Lehmann's bounds on three ¹A₁ levels of BH₂⁵⁺ (isosceles triangle with apex angle 45°, R = 1 bohr)

Two electrons move in the continuum around fixed nuclei: H(1) and H(2) are each a distance R from B, at an angle of 45°, where R = 1. In atomic units Ĥ = h₁ + h₂ + 1/r₁₂, with h = −∇²/2 − 1/r_H(1) − 5/r_B − 1/r_H(2). Energies omit the nuclear repulsion, 1/0.765 + 2·5/1 ≈ 11.307. The point group is C2v, with H(1) at (0, 0.38, −0.66), B at (0, 0, 0.26) and H(2) at (0, −0.38, −0.66). In the sector ¹A₁ (totally symmetric), the levels are E₀ ≤ E₁ ≤ …, with each multiplet counted once. Enclose the lowest few together.

Energy bounds are rounded outwards (lower ones and ρ down, upper ones up), and certified gaps are rounded up. Heights above E₀ and their percentages come from the printed bounds.

The states of h below −2 are counted by the eigenvalues above 1 of its Birman–Schwinger kernel. Expanding that in 1518 Sturmians, with a bound on the rest, shows that eigenvalue number 15 is at most 0.912, so there are only 14: 7×a₁ + 3×b₂ + 3×b₁ + a₂. Gaussian orbitals |i⟩ approximate those, and 7×a₁ + 4×b₂ + 3×b₁ + a₂ more allow for correlation. Bounds on their residuals prove h ≥ Σ eᵢ|i⟩⟨i| − 2(1 − P), where P projects on all 29. These are the main ones used below, with their radius about the centre of charge, their mean inverse distance from each kind of centre (which shows where they sit) and their e:

orbital | √⟨r²⟩ | ⟨1/r_H(1)⟩ | ⟨1/r_B⟩ | e
1a₁ | 0.428 | 1.01 | 4.99 | −14.516
2a₁ | 0.877 | 1.69 | 1.36 | −6.087
3a₁ | 1.3 | 0.65 | 1.34 | −4.379
4a₁ | 1.5 | 0.95 | 0.89 | −2.978
5a₁ | 2.0 | 0.71 | 0.68 | −2.653
6a₁ | 1.7 | 0.64 | 0.69 | −2.528
7a₁ | 2.6 | 0.40 | 0.64 | −2.145

Without repulsion a configuration has its bare energy, the sum of its e. A state with an electron outside P is only known to lie above −14.516 − 2 = −16.516, a ceiling on every bound from these orbitals. Bazley's projection restores part of the repulsion: by Cauchy–Schwarz, 1/r₁₂ is at least the operator that is (Q r₁₂ Q)⁻¹ on a set Q of configurations and 0 elsewhere, so that replacement lowers every level.

Alone in Q, a configuration is lifted by 1/⟨r₁₂⟩, which is less than its true ⟨1/r₁₂⟩, while the others stay at their bare energies. The lowest few are:

sector | configuration | bare | ⟨r₁₂⟩ | bare + 1/⟨r₁₂⟩ | ⟨1/r₁₂⟩
¹A₁ | (1a₁)² | −14.516 − 14.516 = −29.032 | 0.4388 | −26.75 | 3.12
¹A₁ | 1a₁ 2a₁ | −14.516 − 6.087 = −20.603 | 0.9816 | −19.58 | 1.36
¹A₁ | 1a₁ 3a₁ | −14.516 − 4.379 = −18.895 | 1.089 | −17.98 | 1.29
¹A₁ | 1a₁ 4a₁ | −14.516 − 2.978 = −17.494 | 1.544 | −16.85 | 0.894
¹A₁ | 1a₁ 5a₁ | −14.516 − 2.653 = −17.169 | 1.920 | −16.65 | 0.664
¹A₁ | 1a₁ 6a₁ | −14.516 − 2.528 = −17.044 | 1.687 | −16.45 | 0.696
¹A₁ | 1a₁ 7a₁ | −14.516 − 2.145 = −16.661 | 2.300 | −16.23 | 0.619

That projection supplies a ρ ≤ Eₙ. Take the lowest n Ritz functions ψ of K correlated Gaussians, with upper bounds λ and residuals r = (Ĥ − λ)ψ. If their matrix of (Ĥ − x)(Ĥ − ρ) has k negative eigenvalues, then at least k levels lie between x and ρ, so Eₙ₋ₖ > x. That is Lehmann's bound. Even with half its kinetic energy, h is certified to stay above −29. So with T the electrons' kinetic energy and any s > 0, Ĥ + c ≥ (T + s)/2 for c = 58 + s/2. Dividing the product by Ĥ + c gives a weighted bound, in which (ρ + c)μ takes the place of ‖r‖² when x is near λ, for a certified μ ≥ 2⟨r|(T + s)⁻¹|r⟩. For comparison, "one by one" estimates the gap from applying that to single functions from the top down, each taking as its ρ the better of the result for the level above and Bazley's bound on it.

¹A₁ has 14·15/2 (a₁⊗a₁) + 7·8/2 (b₂⊗b₂) + 6·7/2 (b₁⊗b₁) + 2·3/2 (a₂⊗a₂) = 157 configurations. With Q made from the lowest orbitals:

orbitals | size of Q | E₀ ≥ | E₁ ≥ | E₂ ≥ | E₃ ≥
1 | 1 | −26.754 | −20.603 | −18.895 | −17.494
2 | 3 | −26.715 | −19.556 | −18.895 | −17.494
3 | 4 | −26.712 | −19.554 | −18.895 | −17.494
4 | 5 | −26.709 | −19.552 | −18.895 | −17.494
6 | 12 | −26.658 | −19.518 | −17.936 | −17.169
9 | 21 | −26.650 | −19.501 | −17.930 | −17.044
14 | 41 | −26.637 | −19.499 | −17.894 | −16.813
21 | 86 | −26.562 | −19.440 | −17.829 | −16.748
29 | 157 | −26.271 | −19.367 | −17.757 | −16.700

Take n = 3, ρ = −16.7, s = 20 and c = 68. In brackets is each Ritz value's gap to its weighted lower bound, with both rounded outwards:

K | λ₀ | λ₁ | λ₂ | seconds
6 | −25.597 (22.970) | −18.728 (15.985) | −17.239 (13.075) | 0.6
12 | −26.011 (1.697) | −19.129 (7.613) | −17.601 (6.586) | 1.0
24 | −26.056 (0.152) | −19.290 (1.207) | −17.702 (1.528) | 2.2
48 | −26.066 (0.019) | −19.320 (0.136) | −17.720 (0.215) | 5.8
96 | −26.0680 (0.0020) | −19.323 (0.016) | −17.722 (0.031) | 18
192 | −26.06815 (0.00028) | −19.3240 (0.0021) | −17.7228 (0.0040) | 57

At K = 192, the certified gaps compare with the estimates from the matrix's diagonal alone:

level | ‖r‖²/(ρ − λ) | unweighted gap | μ(ρ + c)/(ρ − λ) | weighted gap | one by one
E₀ | 6.49/9.36815 ≈ 0.69 | 0.75 | 5.02×10⁻⁵·51.3/9.36815 ≈ 0.00027 | 0.00028 | 0.00036
E₁ | 4.18/2.6240 ≈ 1.6 | 2.9 | 0.000104·51.3/2.6240 ≈ 0.0020 | 0.0021 | 0.0033
E₂ | 4.55/1.0228 ≈ 4.4 | 3.1 | 7.87×10⁻⁵·51.3/1.0228 ≈ 0.0039 | 0.0040 | 0.0039

level | leading configurations (uncertified) | best enclosure | height above E₀
E₀ | (1a₁)² 98% | [−26.06843, −26.06815] | —
E₁ | 1a₁ 2a₁ 97% | [−19.3261, −19.3240] | [6.74205, 6.74443] (±0.018%)
E₂ | 1a₁ 3a₁ 95% | [−17.7268, −17.7228] | [8.34135, 8.34563] (±0.026%)